Ground-state bootstrap of a Kerr oscillator with one-photon driving

A bosonic mode a has, with no cut-off on the number of quanta,
  H = a†²a² − 3a†a − 2(a† + a).
Bound its lowest eigenvalue E₀ on both sides.

Bounds, including derived ones, are rounded outwards (lower ones down, upper ones up). Widths and growth factors come from the printed numbers, and keep two significant digits.

Means are taken in a ground state, averaged over complex conjugation, so they are real. The equation of motion is
  [a, H] = 2a†a² − 3a − 2
For y(m, n) = ⟨a†ᵐaⁿ⟩, stationarity is the recursion
  2(m − n) y(m + 1, n + 1) + (m − n)(m + n − 4) y(m, n) + 2n y(m, n − 1) − 2m y(m − 1, n) = 0
Some of its first cases, as ⟨[O, H]⟩ = 0, are
  O = a: 2⟨a†a²⟩ − 3⟨a⟩ − 2 = 0
  O = a²: 4⟨a†a³⟩ − 4⟨a²⟩ − 4⟨a⟩ = 0
  O = a†a²: 2⟨a†²a³⟩ − ⟨a†a²⟩ + 2⟨a²⟩ − 4⟨a†a⟩ = 0
  O = a³: 6⟨a†a⁴⟩ − 3⟨a³⟩ − 6⟨a²⟩ = 0
No operator lowers the ground energy, so ⟨O†[H, O]⟩ ≥ 0:
  O = a: −2⟨a†²a²⟩ + 3⟨a†a⟩ + 2⟨a⟩ ≥ 0
  O = a†: 2⟨a†²a²⟩ + ⟨a†a⟩ − 2⟨a⟩ − 3 ≥ 0
  O = a†a: 2⟨a⟩ ≥ 0
  O = a²: −4⟨a†³a³⟩ + 4⟨a†²a²⟩ + 4⟨a†a²⟩ ≥ 0
  O = a†²: 4⟨a†³a³⟩ + 20⟨a†²a²⟩ − 4⟨a†a²⟩ + 8⟨a†a⟩ − 8⟨a⟩ − 8 ≥ 0

For a short certificate, H equals −8.87 + v†Gv, where the positive pivots of G's Gaussian elimination show that it is a sum of squares:
  v = (a², a†a, a, a†, 1), G = [0.1352, 0, −0.3193, 0, 0.2529; 0, 0.8648, 0.663, −0.3437, −2.649; −0.3193, 0.663, 1.2894, −0.2529, −2.683; 0, −0.3437, −0.2529, 0.1438, 1.0267; 0.2529, −2.649, −2.683, 1.0267, 8.7262], pivots ≈ 0.14, 0.86, 0.027, 0.0030, 0.021
So E₀ ≥ −8.87.

By themselves, squares O†O with O above degree 2 add nothing, since their leading terms can't cancel. They count in the rows that impose both ⟨O†O⟩ ≥ 0 and ⟨O†[H, O]⟩ ≥ 0. The table has the least and greatest ⟨H⟩ that the constraints allow, for all O up to a degree, from exactly checked semidefinite duals. The width between them is relative to 1.12, the best upper bound's gain over the best coherent state, whose energy is about −7.694.

constraints | free moments | lower | upper | width | seconds
squares only | 8 | −8.8238 | none | — | 0.01
both, degree 2 | 7 | −8.8236 | −7.543 | 1.1 | 0.03
both, degree 3 | 10 | −8.8186023 | −8.81797 | 5.6×10⁻⁴ | 0.04
both, degree 4 | 13 | −8.81859466 | −8.81859465 | 8.9×10⁻⁹ | 0.06

A trial state with 70 oscillator states gives E₀ ≤ −8.81859465. With constraints left out at degree 3, each bound's distance from the opposite end of the best interval, [−8.81859466, −8.81859465], grows by the factor in brackets:

restriction | lower | upper
O above degree 2 only annihilates | −8.8208 (×290) | −8.636 (×290)
O above degree 2 has at most one creation operator | −8.8202 (×210) | −8.704 (×180)
⟨O†[H, O]⟩ ≥ 0 only to degree 2, stationarity kept | −8.81916 (×74) | −8.765 (×86)
⟨O†O⟩ only to degree 2 | −8.8212 (×340) | −8.805 (×22)

With ⟨H⟩ at most the trial state's energy, the constraints bound other means, beside uncertified values.

mean of | certified at degree 3 | an optimum with squares only
a†a | [2.51129, 2.51138] | 2.51
a†²a² | [4.61579, 4.61610] | 4.61
a† + a | [2.95024, 2.95030] | 2.95
a†² + a² | [3.31787, 3.31794] | 3.30

The best coherent state, rounded to a = 1.5, gives E₀ ≤ −7.687. On the Fock states |1⟩, |2⟩, |3⟩, |4⟩, |5⟩,
  H = [−3, −2√2, 0, 0, 0; −2√2, −4, −2√3, 0, 0; 0, −2√3, −3, −4, 0; 0, 0, −4, 0, −2√5; 0, 0, 0, −2√5, 5],
and the vector (0.49, 1, 0.97, 0.53, 0.17) gives E₀ ≤ −8.755. The ratio ⟨a†²a²⟩/⟨a†a⟩² is in [0.7318, 0.7320], so the number distribution is narrower than Poisson's. The variance of a + a† is in [0.6361, 0.6368], below the vacuum's 1.